Free energy of the spin-½ XY antiferromagnet on the ruby lattice at T = 3

The infinite ruby lattice has sites A to F in each cell (x,y). The bonds are A–B, A–C, A–D(−1,0), A–E(0,−1), B–C, B–D, B–F(0,−1), C–E, C–F(−1,0), D–E, D–F, E–F and their translates, where a bare letter means cell 0. Each site has Pauli matrices X, Y, Z, and H is the sum of XᵢXⱼ + YᵢYⱼ over bonds. Bound f = −T ln tr e^(−H/T) per site.

Bounds are rounded outwards (lower ones down, upper ones up). Gaps and their scale Δ come from the printed numbers, and Δ is rounded up.

Cover the lattice with copies of a tile of N sites. The product of their Gibbs states gives Nf ≤ −T ln tr e^(−H_tile/T) + ⟨cut bonds⟩ (Gibbs–Bogoliubov). For a lower bound, put bonds related by H's symmetries in one class, and divide each coupling in the tile by the share of its class that the tiles keep. H is then the mean of that tiling's symmetric images, and as f is concave in H, Nf is at least the scaled tile's free energy.

The tile 1 = A, 2 = B, 3 = C, 4 = D, 5 = E, 6 = F has these levels, with Sᶻ = ΣZᵢ/2.
Sᶻ = 0: the characteristic polynomial has the factor E⁴ − 4E³ − 64E² + 256, and the levels are −4√3, −5.765, −2 − 2√3 (×2), −4, −2√2 (×2), −2.268, 0 (×3), −2 + 2√3 (×2), 1.940, 2√2 (×2), 4 (×2), 4√3, 10.092
Sᶻ = ±1: −6.231, −4.962 (×2), −4.223, −2.340, −1.378 (×2), −0.895, 1.378, 2.340 (×2), 2.632, 3.642, 4.962, 9.075
Sᶻ = ±2: on ↑↑↑↑↑↓, ↑↑↑↑↓↑, ↑↑↑↓↑↑, ↑↑↓↑↑↑, ↑↓↑↑↑↑, ↓↑↑↑↑↑, [0, 2, 2, 0, 0, 0; 2, 0, 2, 2, 0, 0; 2, 2, 0, 0, 2, 0; 0, 2, 0, 0, 2, 2; 0, 0, 2, 2, 0, 2; 0, 0, 0, 2, 2, 0] gives −4, −2√2, 2 − 2√3, 0, 2√2, 2 + 2√3
Sᶻ = ±3: 0
With them unrounded, the trace is e^(2.31) + 2e^(2.08) + e^(1.92) + 2e^(1.82) + 4e^(1.65) + … ≈ 131.03, and the cut bonds average zero, so f ≤ −2.4377. Scaling 2–4, 3–5 by 3 makes the trace e^(4.64) + 2e^(4.43) + e^(4.22) + 2e^(2.97) + 4e^(2.83) + … ≈ 550.1, so f ≥ −3.1551.

These are the bounds from the most compact tiles found, with times that leave out that search.
N | bonds kept | f ≥ | f ≤ | time
6 | 8 of 12 | −3.1551 | −2.4377 | 0.04 s
12 | 18 of 24 | −2.9041 | −2.4880 | 3 s

Now order the sites by y, then x, then letter. Give each a shield, a few earlier sites, and let h be its bonds to earlier sites. By strong subadditivity, f is at least the mean over sites of ⟨h⟩ − T[S(site and shield) − S(shield)]. Each term alone is at least −T ln λmax(R), where R is e^(−h/T) traced over the site.
A has the earlier neighbours D(−1,0), E(0,−1), and R has eigenvalues 2.000, 2.478 (×2), 2.957. Its shield then grows by F(−1,0), F(0,−1), E(1,−1).
B has the earlier neighbours A, F(0,−1), and R has eigenvalues 2.000, 2.478 (×2), 2.957. Its shield then grows by F(−1,0), E(1,−1), F(1,−1).
C has the earlier neighbours B, A, F(−1,0), and R has eigenvalues 2.231 (×4), 2.744 (×2), 3.773 (×2). Its shield then grows by E(1,−1), F(1,−1).
D has the earlier neighbour B, and R = 2.231. Its shield then grows by C, E(1,−1), F(1,−1), E(2,−1).
E has the earlier neighbours D, C, and R has eigenvalues 2.000, 2.478 (×2), 2.957. Its shield then grows by F(1,−1), E(1,−1), F(−1,0).
F has the earlier neighbours E, D, and R has eigenvalues 2.000, 2.478 (×2), 2.957. Its shield then grows by F(1,−1), E(1,−1), E(2,−1).
So −(1/2) ln(2.957 × 2.957 × 3.773 × 2.231 × 2.957 × 2.957) gives f ≥ −3.24. The Markov entropy decomposition instead minimizes that mean over density matrices that agree wherever their images under H's symmetries overlap, with shields grown to k sites. Its gap to the best tiling's f ≤ −2.4880 is given relative to Δ = 0.584, the most that the best lower bound lets f lie below −T ln 2.
k | unknown averages | f ≥ | gap/Δ | time
1 | 21 | −2.7571 | 46% | 0.4 s
2 | 21 | −2.7348 | 42% | 0.4 s
3 | 88 | −2.6801 | 33% | 0.5 s
4 | 272 | −2.6647 | 30% | 1 s
5 | 1302 | −2.6625 | 30% | 9 s

These are some uncertified averages in the density matrices that attain those bounds.
average | k = 1 | k = 2 | k = 5
⟨XX⟩ on A, B | −0.232 | −0.228 | −0.218
⟨XX⟩ on A, D(−1,0) | −0.366 | −0.369 | −0.318
⟨XX⟩ on D(−1,0), E(0,−1) | 0.571 | 0.571 | 0.104
⟨XX⟩ on A, F(0,−1) | 0.384 | 0.186 | 0.116
⟨XX⟩ on B, F(−1,0) | 0.134 | 0.332 | 0.055

With translations as the only lattice symmetry, k = 3 gives −2.6999. For comparison, the high-temperature series −T ln 2 − 2T⁻¹ + (2/3)T⁻² + (4/3)T⁻³ is no bound. It is set beside the bounds on f here.
T | k = 3 ≥ | tiles ≤ | series
12 | −8.481 | −8.437 | −8.479
6 | −4.477 | −4.387 | −4.468
3 | −2.681 | −2.488 | −2.623
3/2 | −2.062 | −1.684 | −1.682
3/4 | −1.975 | −1.390 | 1.159